Casimir bounds for Fe₈ as a sulfide-bridged singly bridged double cubane

Sites 1, 2, 3, 6, 7, 8 are Fe³⁺ (s = 5/2); sites 4, 5 are Fe²⁺ (s = 2). H = Σ J Sᵢ·Sⱼ over 13 bonds (model values, cm⁻¹):
J = 400 on 1–2, 2–3, 6–8, 7–8
J = 250 on 1–3, 2–4, 3–4, 5–6, 5–8, 6–7
J = 150 on 1–4, 4–5, 5–7
Bound E₀, the lowest of its 1,166,400 energies, by splitting H into solvable pieces.

Bounds, including those in the coupled state's steps, are rounded outwards (lower ones down, upper ones up). Gaps, the slack and its shares come from the printed numbers.

If H is a sum of pieces, E₀ is at least the sum of their lowest eigenvalues. S(A) sums the spins on the sites A, so S(A)² = Σ s(s+1) + 2Σ Sᵢ·Sⱼ. Two such spins of sizes a and b, coupled to c (written a ⊗ b → c), have S(A)·S(B) = [c(c+1) − a(a+1) − b(b+1)]/2. Images are under (1 7)(2 8)(3 6)(4 5).

Minimizing each bond, E₀ ≥ −4×400×(5/2)×(5/2 + 1) − 2×250×(5/2)×(5/2 + 1) − 2×150×2×(5/2 + 1) − 4×250×2×(5/2 + 1) − 150×2×(2 + 1) = −28375. That would need S₄·S(1,2,3,5) = −3×7 − 6 = −27, below its minimum −21.

A star is a site with some of its neighbours. A linear program shares the couplings among stars:
  75 S₄·S(1,2,3,5) ≥ −75×2×(19/2 + 1) = −1575; likewise S₅·S(4,6,7,8)
  75 S₁·S(2,3,4) ≥ −75×(5/2)×(7 + 1) = −1500; likewise S₇·S(5,6,8)
  175 S₂·S(1,3,4) ≥ −175×(5/2)×(7 + 1) = −3500; likewise S₈·S(5,6,7)
  125 S₃·S(1,2,4) ≥ −125×(5/2)×(7 + 1) = −2500; likewise S₆·S(5,7,8)
  50 S₁·S(2,3) ≥ −50×(5/2)×(5 + 1) = −750; likewise S₇·S(6,8)
  100 S₂·S(1,3) ≥ −100×(5/2)×(5 + 1) = −1500; likewise S₈·S(6,7)
  50 S₃·S₄ ≥ −50×2×(5/2 + 1) = −350; likewise S₅·S₆
Pairs in several pieces get their full J: 175 + 100 + 75 + 50 = 400 on 1–2; 125 + 75 + 50 = 250 on 1–3, 3–4; 2×75 = 150 on 1–4, 4–5; 175 + 125 + 100 = 400 on 2–3; 175 + 75 = 250 on 2–4 (and pairs equivalent by symmetry). So E₀ ≥ −2×1575 − 2×1500 − 2×3500 − 2×2500 − 2×750 − 2×1500 − 2×350 = −23350. No weights do better: ⟨Sᵢ·Sⱼ⟩ = −8.5 on 1–2, 7–8; −6.5 on 1–3, 2–3, 6–7, 6–8; −5 on 1–4, 2–4, 5–7, 5–8; −7 on 3–4, 5–6; −4 on 4–5 obeys all such inequalities at this energy. But it makes S(1,2,3,4)² = 32.25 + 2×(−8.5 − 2×6.5 − 2×5 − 7) = −44.75, below its minimum 0.75.

Adding triangles and tetrahedra:
  75 S(1,2,3,4)² ≥ 75×(1/2)×(3/2) = 56.25; likewise S(5,6,7,8)²
  50 S(1,2,3)² ≥ 50×(1/2)×(3/2) = 37.5; likewise S(6,7,8)²
  50 S₂·S(1,3) ≥ −50×(5/2)×(5 + 1) = −750; likewise S₈·S(6,7)
  50 S(2,3,4)² ≥ 0; likewise S(5,6,8)²
  100 S₁·S₂ ≥ −100×(5/2)×(5/2 + 1) = −875; likewise S₇·S₈
  150 S₄·S₅ ≥ −150×2×(2 + 1) = −900
Pairs in several pieces get their full J: 150 + 2×100 + 50 = 400 on 1–2, 2–3; 150 + 100 = 250 on 1–3, 2–4, 3–4 (and pairs equivalent by symmetry). Subtract the squares' s(s+1) terms, 950×8.75 + 250×6 = 9812.5. So E₀ ≥ 2×56.25 + 2×37.5 − 2×750 − 2×875 − 900 − 9812.5 = −13775. Bicliques such as S(1,2)·S(3,4) gain nothing.

S(A)², S(B)² and S(A)·S(B) commute, so mixed pieces are solvable too, bonded or not:
  50 S(1,4)·S(2,3) + 12.5 S(1,4)² + 43.5 S(2,3)² is least at 9/2 ⊗ 3 → 3/2: 50×(−16.5) + 12.5×24.75 + 43.5×12 = 6.375 [2 images]
  200 S₂·S(1,3,4) + 62.5 S(1,3,4)² is least at 5/2 ⊗ 4 → 3/2: 200×(−12.5) + 62.5×20 = −1250 [2 images]
  96 S₂·S(1,3) + 29 S(1,3)² is least at 5/2 ⊗ 4 → 3/2: 96×(−12.5) + 29×20 = −620 [2 images]
  17 S₃·S(1,2) + 27 S(1,2)² is least at 5/2 ⊗ 1 → 3/2: 17×(−3.5) + 27×2 = −5.5 [2 images]
  75 S₄·S(3,5) ≥ −75×2×(9/2 + 1) = −825; likewise S₅·S(4,6)
Pairs in several pieces get their full J: 200 + 96 + 54 + 50 = 400 on 1–2; 125 + 58 + 50 + 17 = 250 on 1–3; 125 + 25 = 150 on 1–4; 200 + 96 + 87 + 17 = 400 on 2–3; 200 + 50 = 250 on 2–4; 125 + 75 + 50 = 250 on 3–4; 2×75 = 150 on 4–5 (and pairs equivalent by symmetry). Subtract the squares' s(s+1) terms, 673×8.75 + 150×6 = 6788.75. So E₀ ≥ 2×6.375 − 2×1250 − 2×620 − 2×5.5 − 2×825 − 6788.75 = −12177.

Any state's mean energy bounds E₀ from above. A collinear state with 2, 4, 6, 7 down frustrates 1–3, 2–4, 5–8, 6–7 and gives −4×2500 − 2×1250 − 2×750 − 600 + 2×1250 + 2×1562.5 = −8975. In a coupled state Sᵢ acts as gᵢS(A) (projection theorem), with g = 1 at first. Joining A to B adds the energy K times the product S(A)·S(B), where K = Σ J gᵢgⱼ over the bonds between them:
  Align S(1,3) to 5: g = 1/2, inner bonds 250×6.25 = 1562.5.
  Align S(6,7) to 5: g = 1/2, inner bonds 250×6.25 = 1562.5.
  S(6,7) with S₈, 5 ⊗ 5/2 → 5/2: product (8.75 − 30 − 8.75)/2 = −15, K = 2×400×(1/2) = 400, energy −6000; g scales by (30 − 15)/8.75 = 12/7 and −5/7.
  S₄ with S(6,7,8), 2 ⊗ 5/2 → 9/2: product (24.75 − 6 − 8.75)/2 = 5, K = 0, energy 0; g scales by (6 + 5)/24.75 = 4/9 and 5/9.
  S(4,6,7,8) with S₅, 9/2 ⊗ 2 → 5/2: product (8.75 − 24.75 − 6)/2 = −11, K = 150×(4/9) + 250×(10/21) + 150×(10/21) + 250×(−25/63) = 9950/63, energy < −1737.3; g scales by (24.75 − 11)/8.75 = 11/7 and −4/7.
  S₂ with S(4…8), 5/2 ⊗ 5/2 → 5: product (30 − 8.75 − 8.75)/2 = 6.25, K = 250×(44/63) = 11000/63, energy 68750/63; g scales by 1/2 and 1/2.
  S(1,3) with S(2,4…8), 5 ⊗ 5 → 0: product (0 − 30 − 30)/2 = −30, K = 2×400×(1/2)×(1/2) + 150×(22/63)×(1/2) + 250×(22/63)×(1/2) = 17000/63, energy < −8095.2.
So E₀ ≤ 2×1562.5 − 6000 − 1737.3 + 68750/63 − 8095.2 < −11616, with S = 0.

method | certified E₀ | relative gap to −11773
13 bonds | ≥ −28375 | 141%
+ 46 stars | ≥ −23350 | 98.3%
+ 10 triangles and tetrahedra | ≥ −13775 | 17%
+ 6 bicliques | ≥ −13775 | 17%
10 pieces as above | ≥ −12177 | 3.4%
best mixed pieces found (0.2 s) | ≥ −12158 | 3.3%
SDP, ⟨O†O⟩ ≥ 0 for O linear in the spins (16 moments, <0.1 s) | ≥ −12699 | 7.9%
SDP, O quadratic (230 moments, 0.1 s) | ≥ −11837 | 0.54%
collinear | ≤ −8975 | 24%
coupled | ≤ −11616 | 1.3%
matrix-product state (51 multiplets kept, S = 0, 0.9 s) | ≤ −11773 | 0

Uncertified ⟨Sᵢ·Sⱼ⟩, averaged over images, in the matrix-product state (coupled state in brackets): −7.93 (−7.50) on 1–2, 5.06 (6.25) on 1–3, −3.45 (−5.24) on 1–4, −6.27 (−7.50) on 2–3, 3.67 (4.37) on 2–4, −6.23 (−5.24) on 3–4, −4.21 (−4.89) on 4–5. The last split's slack, −11773 + 12177 = 404, divides among its pieces by how far their means in that state (from unrounded correlations) exceed their minima:
piece | mean | minimum | share with images
96 S₂·S(1,3) + 29 S(1,3)² | −562 | −620 | 29%
75 S₄·S(3,5) | −783 | −825 | 21%
50 S(1,4)·S(2,3) + 12.5 S(1,4)² + 43.5 S(2,3)² | 43 | 6.375 | 18%
200 S₂·S(1,3,4) + 62.5 S(1,3,4)² | −1214 | −1250 | 18%
17 S₃·S(1,2) + 27 S(1,2)² | 24 | −5.5 | 15%
Rounding makes the shares total 101%.